Three bosons in a quartic double well, in one dimension

Three bosons (ħ = m = 1) move in the continuum on the whole line, in the potential v(x) = 0.05x⁴ − 0.4x² + 0.1x. They have the Gaussian repulsion w(r) = 4 exp(−4r²). E is the lowest level, and E′ the second level.

Bounds, including those on v, orbital energies and Onsager's cost, are rounded outwards (lower ones down, upper ones up). Gaps come from the printed numbers.

Cutting the line at ±5 with Neumann conditions can only lower E, and v ≥ 20.750 outside. With one, two or three particles out there, their repulsion dropped and the rest bounded as below, the energy is at least −0.509 + 20.750 = 20.241, −0.420 + 2 × 20.750 = 41.080 or 3 × 20.750 = 62.250. So a lower bound for |x| < 5 holds on the whole line, up to 20.241.

Inside the cuts, orbitals 1 to 5 have energies of at least −0.420, −0.082, 0.529, 1.202, 2.030. Dropping w gives E ≥ −3 × 0.420 = −1.260.

Onsager: w is positive definite, so the three particles with countercharges 0.4, 0.4 and 0.3 at −2.25, −0.5 and 1.75 have energy ≥ 0, self-terms included. In place of their repulsion, v gains 0.4w(|x + 2.25|) + 0.4w(|x + 0.5|) + 0.3w(|x − 1.75|), at a cost of ½(3 + 0.4² + 0.4² + 0.3²)w(0) + 0.16w(1.75) + 0.12w(2.25) + 0.12w(4) ≤ 6.821. The new levels inside the cuts give E ≥ 3 × 0.306 − 6.821 = −5.903, worse than dropping w.

A preliminary trial state gives E ≤ −0.11. Bazley's inequality w ≥ P[P(w + c)⁻¹P]⁻¹P − c holds for any projection P and shift c > 0. If P keeps the orbital products with energy under the cutoff −0.11 + 3c, all others stay at or above −0.11, and a finite matrix gives the bound. Projected singly, the pairs in the orbitals (1,1,1), even or odd under exchange, would trade means for harmonic means:
pair | number | ⟨w⟩ | 1/⟨1/(w + 0.3)⟩ − 0.3
(1,1) even | 3 | 1.221 | 0.283
First order is about −1.260 + 3 × 1.221 ≈ 2.403. The cutoff 0.79 keeps ten states and gives −0.593. The best trial state's main configurations in the first eight orbitals have these uncertified weights.
orbitals | energy | in that matrix's lowest state | in the best trial state
(1,1,2) | −2 × 0.420 − 0.082 = −0.922 | 0.7290 | 0.6710
(1,1,1) | −3 × 0.420 = −1.260 | 0.2508 | 0.1098
(1,3,3) | −0.420 + 2 × 0.529 = 0.638 | 0.0065 | 0.0268
(1,2,2) | −0.420 − 2 × 0.082 = −0.584 | 0.0008 | 0.0262
(2,2,3) | −2 × 0.082 + 0.529 = 0.365 | 0.0029 | 0.0257
(1,2,5) | −0.420 − 0.082 + 2.030 = 1.528 | left out | 0.0250
(2,2,2) | −3 × 0.082 = −0.246 | 0.0026 | 0.0223
all others | – | 0.0074 | 0.0932

Rayleigh–Ritz with walls at ±5 gives upper bounds, and gaps are relative to w's effect, 1.13.
c | cutoff | Neumann states | lower | upper | gap | time
0.3 | 0.79 | 10 | −0.60 | 0.22 | 73% | 60 ms
1 | 2.89 | 27 | −0.29 | −0.06 | 20% | 60 ms
2 | 5.89 | 67 | −0.174 | −0.114 | 5.3% | 70 ms
5 | 14.89 | 283 | −0.1337 | −0.1295 | 0.37% | 0.14 s
10 | 29.89 | 999 | −0.130806 | −0.130714 | 0.0081% | 1.0 s
So −0.130806 ≤ E ≤ −0.130714. The trial state has ⟨Σw⟩ ≈ 0.450 and largest natural occupations 2.202, 0.573, 0.170, 0.037.

The same method encloses the other states.
state | bound without w (inside the cuts) | main orbitals and weight | lower | upper | minus E
second level | −0.922 | (1,2,2), 70% | 0.43058 | 0.43077 | [0.561294, 0.561576]
third level | −0.584 | (1,1,3), 29% | 0.92294 | 0.92322 | [1.053654, 1.054026]

Other repulsions give:
w | E | E′ − E
0.4 exp(−4r²) | [−0.95042, −0.95021] | [0.23612, 0.23655]
exp(−4r²) | [−0.69479, −0.69425] | [0.34325, 0.34489]
2 exp(−4r²) | [−0.43994, −0.43893] | [0.45233, 0.45504]
6 exp(−4r²) | [0.04358, 0.04412] | [0.64269, 0.64409]